Limits on short-range order in an alloy on the square-octagon lattice

The infinite square-octagon lattice consists of the integer points (x, y) with exactly one coordinate divisible by 3, with metric R² = x² + y². A fraction θ of the sites hold solute atoms (n = 1), and the rest host atoms (n = 0). Each symmetry class of pairs has a mean P = ⟨nᵢnⱼ⟩ and a Warren–Cowley parameter α = (P − θ²)/(θ − θ²).

class | R² | example | pairs per site
1 | 1 | (1,0) to (2,0) | 1/2
2 | 2 | (1,0) to (0,1) | 1
3 | 4 | (−1,0) to (1,0) | 1/2
5 | 8 | (2,0) to (0,2) | 1

Bound α₅ from both sides, over all arrangements with (θ, α₁, α₂, α₃) = (1/4, 0.2, −0.05, 0.15), (2/5, 0.3, −0.5, 0.8), (2/5, −0.4, −0.2, 0.8), (1/5, 0.15, −0.25, −0.2) or (1/3, −0.35, −0.05, −0.4).

An inequality that holds in every state of a small cluster can be averaged over all the cluster's symmetry images. That makes it a linear constraint on the moments (θ, P₁, P₂, P₃, P₅) in any configuration, periodic or not. Below, a, b, c, … are the values on a cluster's sites, in order, and brackets give the classes of their pairs. Coexisting domains of periodic structures attain any weighted mean of their moments.

For (1/4, 0.2, −0.05, 0.15), P = (1 + 3α)/16.
Trivially P₁ ≥ 0, so α₁ ≥ −1/3. Let I be solute atoms only at (4,0), (0,1), (2,3), (0,5), with periods (6,−3), (3,6) (20-site cell), with moments (1/5, 0, 0, 0, 1/5). Let II be solute atoms only where x − y ≡ 2 mod 3 (4-site cell), with moments (1/2, 0, 1/4, 0, 1/4). The mixture (5/6) I + (1/6) II attains it.
On the pair a (1,0), b (2,0) [in class 1], L₁ = ⟨b(1−a)⟩ = θ − P₁ ≥ 0.
P₁ = θ − L₁ ≤ 1/4, so α₁ ≤ 1. Let III be the pure host, with moments (0, 0, 0, 0, 0). Let IV be the pure solute, with moments (1, 1, 1, 1, 1). The mixture (3/4) III + (1/4) IV attains it.

Now fix α₁ = 0.2, so that P₁ = 1/10.
Trivially P₂ ≥ 0, so α₂ ≥ −1/3. Let V be solute atoms only at (0,1), (3,1), (−2,3), (1,3), (2,3), (5,3), (0,5), (3,5), with periods (6,6), (6,−6) (32-site cell), with moments (1/4, 1/16, 0, 0, 1/4). Let VI be solute atoms only where x ≡ 1, 2 mod 3 (4-site cell), with moments (1/2, 1/2, 0, 1/2, 0). The mixture (1/10) III + (4/5) V + (1/10) VI attains it.
On (1,0), (0,1) [in class 2], L₂ = ⟨b(1−a)⟩ = θ − P₂ ≥ 0.
P₂ = θ − L₂ ≤ 1/4, so α₂ ≤ 1. Let VII be solute atoms only where x + y ≡ 0 mod 2 (8-site cell), with moments (1/2, 0, 1/2, 1/2, 1/2). The mixture (3/5) III + (3/10) VII + (1/10) IV attains it.

Now fix α₂ = −0.05, so that P₁ = 1/10 and P₂ = 17/320.
Trivially P₃ ≥ 0, so α₃ ≥ −1/3. Let VIII be solute atoms only where x − y ≡ 1, 2 mod 6 (8-site cell), with moments (1/2, 1/2, 1/4, 0, 1/4). The mixture (17/80) III + (23/40) V + (27/320) II + (41/320) VIII attains it.
On (−1,0), (1,0) [in class 3], L₃ = ⟨a(1−b)⟩ = θ − P₃ ≥ 0.
P₃ = θ − L₃ ≤ 1/4, so α₃ ≤ 1. Let IX be solute atoms only where 3x + y ≡ 0, 1, 5 mod 6 (8-site cell), with moments (1/2, 0, 0, 1/2, 0). The mixture (177/320) III + (3/10) IX + (3/32) VI + (17/320) IV attains it.

Now fix α₃ = 0.15, so that P₁ = 1/10, P₂ = 17/320 and P₃ = 29/320.
Trivially P₅ ≥ 0, so α₅ ≥ −1/3. Let X be solute atoms only where x ≡ 2 mod 3 (4-site cell), with moments (1/4, 0, 0, 0, 0). Let XI be solute atoms only where 3x + y ≡ 0, 1, 2, 3, 5, 10 mod 12 (16-site cell), with moments (1/2, 1/4, 1/4, 0, 0). The mixture (63/160) III + (17/80) X + (7/80) IX + (17/80) XI + (3/32) VI attains it.
On (2,0), (0,2) [in class 5], L₄ = ⟨b(1−a)⟩ = θ − P₅ ≥ 0.
P₅ = θ − L₄ ≤ 1/4, so α₅ ≤ 1. Let XII be solute atoms only where y ≡ 0 mod 2 (8-site cell), with moments (1/2, 1/4, 0, 1/2, 1/2). Let XIII be solute atoms only where x − y ≡ 0, 1 mod 4 (16-site cell), with moments (1/2, 1/4, 1/4, 0, 1/2). The mixture (111/320) III + (49/160) V + (3/128) VII + (101/640) XII + (53/320) XIII attains it. These bounds on α₅ span 100% of a lone pair's range, −1/3 to 1.

For (2/5, 0.3, −0.5, 0.8), P = (4 + 6α)/25, so P₁ = 29/125, P₂ = 1/25 and P₃ = 44/125.
Trivially P₅ ≥ 0, so α₅ ≥ −2/3. Let XIV be solute atoms only where y ≡ 0, 1, 5 mod 6 (8-site cell), with moments (1/2, 1/4, 1/2, 1/2, 0). The mixture (1/5) III + (34/125) IX + (12/125) XI + (4/125) XIV + (2/5) VI attains it.
On the 4-site cluster a (1,0), b (2,0), c (0,2), d (0,1) [ab, cd in class 1; da in 2; bc in 5], one of a = b, b = c, c = d, d ≠ a must fail. Their failure rates obey 2(2θ − 2P₁) + (2θ − 2P₅) + (1 − 2θ + 2P₂) ≥ 1, or L₅ = 2θ − 2P₁ + P₂ − P₅ ≥ 0.
P₅ = 2θ − 2P₁ + P₂ − L₅ ≤ 47/125, so α₅ ≤ 9/10. The mixture (27/125) III + (84/125) XII + (12/125) VIII + (2/125) IV attains it. These bounds on α₅ span 94% of a lone pair's range, −2/3 to 1.

For (2/5, −0.4, −0.2, 0.8), P = (4 + 6α)/25, so P₁ = 8/125, P₂ = 14/125 and P₃ = 44/125.
Trivially P₅ ≥ 0, so α₅ ≥ −2/3. Let XV be solute atoms only at (2,−3), (2,0), (0,1), (0,5), with periods (3,0), (0,9) (12-site cell), with moments (1/3, 0, 1/6, 0, 0). The mixture (24/125) III + (3/125) XV + (66/125) IX + (2/25) XI + (22/125) XIV attains it.
On a (1,0), b (2,0), c (0,1), d (3,1), e (0,2), f (3,2), add these lines, whose means follow the arrows:
  e + f − (c + d) → 0
  2ab + ce + df → 4P₁
  ac + bd → 2P₂
  −2(af + be) → −4P₅
  cd − ef → 0, in a further class 6′, with R² = 9
Over 2⁶ states the least sum is −1, so L₆ = 1 + 4P₁ + 2P₂ − 4P₅ ≥ 0.
P₅ = (1 + 4P₁ + 2P₂ − L₆)/4 ≤ 37/100, so α₅ ≤ 7/8. Let XVI be solute atoms only at (0,−1), (0,1), (2,3), (4,3), with periods (6,0), (0,6) (16-site cell), with moments (1/4, 0, 0, 1/4, 1/4). Let XVII be solute atoms only where x − y ≡ 1, 5 mod 9 (12-site cell), with moments (1/3, 0, 1/6, 0, 1/3). Let XVIII be solute atoms only where 2x + 3y ≡ 0, 4 mod 6 (8-site cell), with moments (3/8, 0, 0, 1/4, 1/4). The mixture (61/250) XVI + (27/500) XVII + (6/25) XVIII + (103/500) VII + (32/125) XII attains it. These bounds on α₅ span 93% of a lone pair's range, −2/3 to 1.

For (1/5, 0.15, −0.25, −0.2), P = (1 + 4α)/25, so P₁ = 8/125, P₂ = 0 and P₃ = 1/125.
Trivially P₅ ≥ 0, so α₅ ≥ −1/4. Let XIX be solute atoms only where 3x + y ≡ 1, 2 mod 6 (8-site cell), with moments (1/4, 1/4, 0, 0, 0). The mixture (27/125) III + (64/125) X + (32/125) XIX + (2/125) IX attains it.
On a (0,−1), b (−1,0), c (1,0), d (2,0), e (0,1), f (0,2), add:
  2(d + f) → 4θ
  −2(cd + ef) → −4P₁
  ab + ac + be + ce → 4P₂
  ae + bc → 2P₃
  −3df → −3P₅
  cf + de − (ad + bf) → 0, in a further class 4, with R² = 5
Over 2⁶ states the least sum is 0, so L₇ = 4θ − 4P₁ + 4P₂ + 2P₃ − 3P₅ ≥ 0.
P₅ = (4θ − 4P₁ + 4P₂ + 2P₃ − L₇)/3 ≤ 14/75, so α₅ ≤ 11/12. Let XX be solute atoms only where y ≡ 0, 2, 7 mod 9 (12-site cell), with moments (1/3, 1/6, 0, 1/6, 1/3). The mixture (27/125) III + (256/375) V + (4/75) XIX + (6/125) XX attains it. These bounds on α₅ span 93% of a lone pair's range, −1/4 to 1.

For (1/3, −0.35, −0.05, −0.4), P = (1 + 2α)/9, so P₁ = 1/30, P₂ = 1/10 and P₃ = 1/45.
Trivially P₅ ≥ 0, so α₅ ≥ −1/2. Let XXI be solute atoms only at (0,−4), (2,0), (5,0), (0,1), (1,3), (0,5), with periods (3,3), (6,−6) (16-site cell), with moments (3/8, 0, 1/8, 0, 0). The mixture (2/5) X + (1/3) XV + (4/45) XXI + (2/45) IX + (2/15) XI attains it.
On the sites of L₇, add:
  d + f − (a + b + c + e) → −2θ
  2(cd + ef) → 4P₁
  ab + ac + be + ce → 4P₂
  ae + bc → 2P₃
  −3df → −3P₅
  ad + bf − (cf + de) → 0, in class 4
Over 2⁶ states the least sum is −1, so L₈ = 1 − 2θ + 4P₁ + 4P₂ + 2P₃ − 3P₅ ≥ 0.
P₅ = (1 − 2θ + 4P₁ + 4P₂ + 2P₃ − L₈)/3 ≤ 41/135, so α₅ ≤ 13/15. Let XXII be solute atoms only at (0,1), (1,3), (0,5), with periods (3,0), (0,9) (12-site cell), with moments (1/4, 0, 0, 0, 1/6). Let XXIII be solute atoms only at (2,0), (0,1), (3,1), (1,3), (0,5), (1,6), with periods (3,3), (6,−6) (16-site cell), with moments (3/8, 0, 1/8, 0, 1/4). Let XXIV be solute atoms only at (1,0), (4,0), (5,0), (−3,1), (0,1), (3,2), (2,3), (0,5), with periods (6,−3), (3,6) (20-site cell), with moments (2/5, 1/10, 1/10, 1/10, 2/5). The mixture (4/45) XXII + (8/45) V + (1/3) XVII + (8/45) XXIII + (2/9) XXIV attains it. These bounds on α₅ span 91% of a lone pair's range, −1/2 to 1.

The searches whose results were kept took 0.2 s, with candidate clusters and inequalities already listed.